Weighted clusters for the spin-1/2 Heisenberg model on the triangular lattice with third-neighbour bonds, J = (1, 0.5)

Spins 1/2 sit on the infinite triangular lattice with third-neighbour bonds. Its 2D cell has one site (A), and A(1,0) is A shifted by (1,0) cells. Each cell's six bonds form two symmetry classes:
class 1, J₁ = 1: A–A(1,0), A–A(0,1), A–A(1,−1) (first neighbours, making a connected net)
class 2, J₂ = 0.5: A–A(2,0), A–A(0,2), A–A(2,−2) (third neighbours, making separate nets)
H = Σ J Sᵢ·Sⱼ counts each bond once, with ħ = 1. Bound the ground-state energy per site, e.

Bounds are rounded outwards (lower ones down, upper ones up), and a tiny safety margin can shift even round values. Unless stated otherwise, gaps and percentages come from the printed numbers.

Let c₁, c₂ be the means of ⟨S·S⟩ over each class. Then e = 3c₁ + 1.5 c₂. Adding angular momenta shows 3c₂ ≥ −3/4 on a triangle (A, A(2,0), A(0,2)) and 3c₁ ≥ −3/4 on a triangle (A, A(1,0), A(0,1)). Multiplying by 0.5 and 1 and summing gives e ≥ −1.1250.

Any state bounds e from above. These repeat a unit along the given cell vectors, perhaps with commuting or disjoint gates on top, so that interval arithmetic can evaluate them on the infinite lattice.
optimized unit | repeated by | e ≤
three unentangled spins | (1,1) (1,−2) | −0.5625 + 10⁻⁶
three spins with 18 commuting gates exp(−iθSᶻSᶻ), one a bond, in local axes | (1,1) (1,−2) | −0.6694
one 15-site cluster | (3,−3) (1,4) | −0.6406
one 16-site and one 2-site cluster joined by four 4-site gates | (4,−2) (1,4) | −0.6675

For Anderson's cluster bound, spread one cell's total couplings, 3 for c₁ and 1.5 for c₂, over the matching terms in a cluster, to make an operator W. Averaged over its symmetry copies, ⟨W⟩ = e in the ground state, so e ≥ λ for its lowest eigenvalue λ. The weights can be tuned, and other terms added with weights that cancel over equivalent places, since neither changes that average. These are six of 50 clusters tried with tuned weights, each the best trade-off of bound and simplicity in its size range, except V, picked as a weaker contrast:
I, a class-2 triangle with one of its 24 neighbours: A, A(2,0), A(0,2), A(1,0)
II, a class-1 bond with six of its 18 neighbours: A, A(1,0), A(0,1), A(1,−1), A(0,−1), A(1,1), A(−1,1), A(2,−1)
III, a triangle with eight of its 22 neighbours: A, A(1,0), A(−1,0), A(0,1), A(0,−1), A(1,−1), A(−1,1), A(1,1), A(−1,−1), A(2,−1), A(−2,1)
IV, a triangle with ten of its 22 neighbours: A, A(1,0), A(−1,0), A(1,−2), A(−1,2), A(0,1), A(0,−1), A(1,−1), A(−1,1), A(0,2), A(0,−2), A(2,−2), A(−2,2)
V, a class-2 bond with nine of its 19 neighbours and two further sites: A, A(2,0), A(1,0), A(0,2), A(2,−2), A(−1,0), A(3,0), A(0,1), A(1,1), A(1,−1), A(2,−1), A(−3,0), A(5,0)
VI, a triangle with twelve of its 22 neighbours: A, A(1,0), A(−1,0), A(1,−2), A(−1,2), A(2,0), A(−2,0), A(0,1), A(0,−1), A(1,−1), A(−1,1), A(0,2), A(0,−2), A(2,−2), A(−2,2)

The table has certified lower bounds on e, with the number of free weights in brackets. The gap is from a row's best bound to the best trial state's energy, relative to that energy's magnitude, 0.6694.
cluster | sites | bonds by class | equal weights | tuned weights | added pair terms | added four-site terms | gap | seconds
I | 4 | 2+3 | −1.8751 | −1.1251 (1) | none free | none free | 68% | <0.1
II | 8 | 13+6 | −1.0214 | −0.9396 (4) | −0.9311 (6) | −0.9092 (26) | 36% | 0.4
III | 11 | 20+11 | −0.9160 | −0.8556 (8) | −0.8500 (12) | −0.8246 (140) | 23% | 6
IV | 13 | 24+13 | −0.9251 | −0.8078 (10) | −0.7994 (17) | not run | 19% | 1
V | 13 | 18+11 | −1.0091 | −0.8578 (9) | −0.8413 (16) | not run | 26% | 2
VI | 15 | 26+19 | −0.9312 | −0.7794 (13) | −0.7678 (26) | not run | 15% | 23
On VI, tuned weights close 58% of the gap from −0.9312 and added pair terms 4.4%. The 11 sites of III beat the 13 of V by 0.0167.

Number the sites of VI from 1 to 15. Each row's terms share its weight evenly.
for | terms | equal weight | mean in a ground state of that W | tuned weight
c₁ | 1–2, 1–3 | 3/13 | −0.177 | 0.675
c₁ | 1–8, 1–9, 1–10, 1–11 | 6/13 | −0.097 | 1.359
c₁ | 2–6, 3–7 | 3/13 | −0.414 | 0.123
c₁ | 2–8, 2–10, 3–9, 3–11 | 6/13 | −0.228 | 0.312
c₁ | 4–9, 4–10, 5–8, 5–11 | 6/13 | −0.114 | 0.081
c₁ | 4–13, 4–14, 5–12, 5–15 | 6/13 | −0.284 | 0.014
c₁ | 8–11, 9–10 | 3/13 | −0.359 | 0.167
c₁ | 8–12, 9–13, 10–14, 11–15 | 6/13 | −0.219 | 0.269
c₂ | 1–6, 1–7 | 3/19 | 0.056 | 0.384
c₂ | 1–12, 1–13, 1–14, 1–15 | 6/19 | −0.203 | 0.779
c₂ | 2–3 | 3/38 | −0.117 | 0.054
c₂ | 2–4, 2–5, 3–4, 3–5 | 6/19 | −0.167 | 0.001
c₂ | 6–12, 6–14, 7–13, 7–15 | 6/19 | −0.340 | 0.106
c₂ | 8–9, 10–11 | 3/19 | −0.263 | 0.123
c₂ | 12–15, 13–14 | 3/19 | −0.070 | 0.053
Equal weights let c₁ be −0.414 on 2–6 but −0.097 on the equivalent 1–8. Tuning gives these two terms the weights 0.062 and 0.34, and both means become −0.182 in a mixture of the tuned W's lowest states. For total Sᶻ = 1/2, 3/2, 5/2, 7/2, 9/2, W's lowest levels are −0.7793, −0.7793, −0.7793, −0.7664, −0.7493, and no other sector goes below the least of them. With these rounded weights, interval Cholesky factorization proves W ≥ −0.7794, so e ≥ −0.7794.

That optimum still tells apart operators that the lattice makes equivalent. Added terms equalize the sets (a), (b) and (c) in turn, each the best of up to four tried, using eleven of the 13 further free weights.
set | added terms | mean just before its turn | weight
(a) | S·S on 2–13, 2–15, 3–12, 3–14 | −0.091 | 0.111
(a) | S·S on 4–6, 4–7, 5–6, 5–7 | −0.178 | −0.176
(a) | S·S on 4–8, 4–11, 5–9, 5–10 | −0.150 | −0.164
(a) | S·S on 6–9, 6–11, 7–8, 7–10 | −0.087 | 0.094
(a) | S·S on 8–14, 9–15, 10–12, 11–13 | −0.088 | 0.135
(b) | S·S on 1–4, 1–5 | 0.218 | −0.634
(b) | S·S on 2–9, 2–11, 3–8, 3–10 | 0.238 | 0.311
(b) | S·S on 2–12, 2–14, 3–13, 3–15 | 0.240 | 0.069
(b) | S·S on 6–8, 6–10, 7–9, 7–11 | 0.232 | 0.068
(b) | S·S on 8–10, 9–11 | 0.231 | 0.146
(b) | S·S on 8–15, 9–14, 10–13, 11–12 | 0.239 | 0.04
(c) | S·S on 4–5 | 0.236 | 0.03
(c) | S·S on 6–13, 6–15, 7–12, 7–14 | 0.231 | −0.116
(c) | S·S on 12–14, 13–15 | 0.237 | 0.086
The 15 earlier weights are now 0.829, 1.649, 0.084, 0.269, −0.11, −0.027, 0.134, 0.172, 0.533, 0.808, 0.062, −0.143, 0.08, 0.125, 0.035. With this rounding, W ≥ −0.7688, so e ≥ −0.7688, a gain of 0.0106. With unrounded weights, the three steps bring 48.9%, 47.5% and 3.6% of the gain. The table's −0.7678 comes from a separate certificate, with all 26 free weights tuned to seven decimals.

The best lower bound is the table's entry for VI with added pair terms, whose certificate isn't printed. So −0.7678 ≤ e ≤ −0.6694, which is 0.1069 to 0.2053 below the unentangled state's −0.5625. Diagonalizing 17 sites with periods (5,−2) (1,3) gives an uncertified −0.6342, which the upper bound rules out for the infinite lattice.
uncertified mean | optimum of cluster VI | best trial state | difference × coefficient in e
c₁ | −0.1806 | −0.1587 | 0.0657
c₂ | −0.1507 | −0.1289 | 0.0327
The last column adds up to 0.0984, which is cluster VI's gap.

Retuning cluster IV, without added terms, at other values of J₂ gives these bounds, beside its uncertified means:
J₂ | e ≥ | c₁ | c₂
−0.1 | −0.6248 | −0.20 | 0.12
0.1 | −0.6299 | −0.20 | −0.09
0.3 | −0.7072 | −0.19 | −0.15
0.7 | −0.9185 | −0.17 | −0.19
0.9 | −1.0352 | −0.17 | −0.20
1.3 | −1.2808 | −0.15 | −0.21
Used as a trial state at another J₂, the original ground state has energy e + (3c₂)(J₂ − 0.5), which can't be below that row's bound. Since e ≤ −0.6694, J₂ = 1.3 gives c₂ ≥ (−1.2808 + 0.6694)/2.4 ≥ −0.255 and J₂ = 0.1 gives c₂ ≤ (−0.6299 + 0.6694)/(−1.2) ≤ −0.032.